Gap of an Ising-like XXZ ferromagnet on the diamond lattice

Spins ½ sit on the diamond lattice (each site has 4 neighbours). H sums a term h over the bonds: P + (2/3)Q, where P projects on |↑↑⟩ − |↓↓⟩ and Q on the singlet. Bound the least nonzero level Δ in the limit of large tori.

All bounds are rounded outwards (lower ones down, upper ones up). The percentage width comes from the printed bounds.

In Pauli matrices, h = 5/12 − (5/12)XX′ + (1/12)YY′ + (1/12)ZZ′. The two uniform products of |↑⟩ ± |↓⟩ have zero energy, and overlap by 0 per site.

Upper bounds. Call one ground state's spin 0 and the orthogonal spin 1. Then h gives 01 the energy 5/6, with amplitude 1/6 for 01 ↔ 10. Waves of a few flips become orthogonal to both ground states on large tori. One flip spread evenly over all sites costs 4 × 1 = 4. The best one-flip Bloch wave found gives Δ ≤ 2.66667.

Lower bounds come from H² ≥ γH. In H², products of disjoint bonds are ≥ 0, and adjacent ones obey {h,h′} ≥ −c(h + h′), with c set by the worse parity sector of three spins:
on ↑↑↑, ↓↓↑, ↓↑↓, ↑↓↓: h + h′ = [[6,−3,0,−3], [−3,5,−2,0], [0,−2,4,−2], [−3,0,−2,5]]/6, {h,h′} = [[18,−15,12,−15], [−15,12,−10,13], [12,−10,8,−10], [−15,13,−10,12]]/36, c = 1/30
Also (2/3)h ≤ h² ≤ h. So each bond is left with γ = 2/3 − 6 × 1/30, and Δ ≥ 7/15.

Knabe's argument squares the star of bonds at each site, which counts each adjacent pair once and each h² twice. The star of 4 has gap (25 − √241)/12 ≥ 0.789. Then each bond is left with γ = 0.789 + 0.789 − 1, and Δ ≥ 0.578.
The hexagons of bonds have gap 4/3. Square each instead, with weight 1/2 so that no product is overcounted, correct the count of h², and pay c for the adjacent pairs left over. Then each bond is left with γ = 3 × 4/3 − 2, and Δ ≥ 2.

A semidefinite program instead splits H² − γH, sharing out its nearby products and each P and Q among clusters so that every cluster's operator is ≥ 0:
clusters added | shapes so far | unknown weights | Δ ≥ | seconds
three connected sites | 1 | 2 | 0.666 | 0.01
a site with its neighbours and all their mutual bonds | 2 | 5 | 0.794 | 0.03
loops of 6 sites | 3 | 10 | 2.66666 | 0.07

So 2.66666 ≤ Δ ≤ 2.66667, a width of under 0.001% of the upper bound.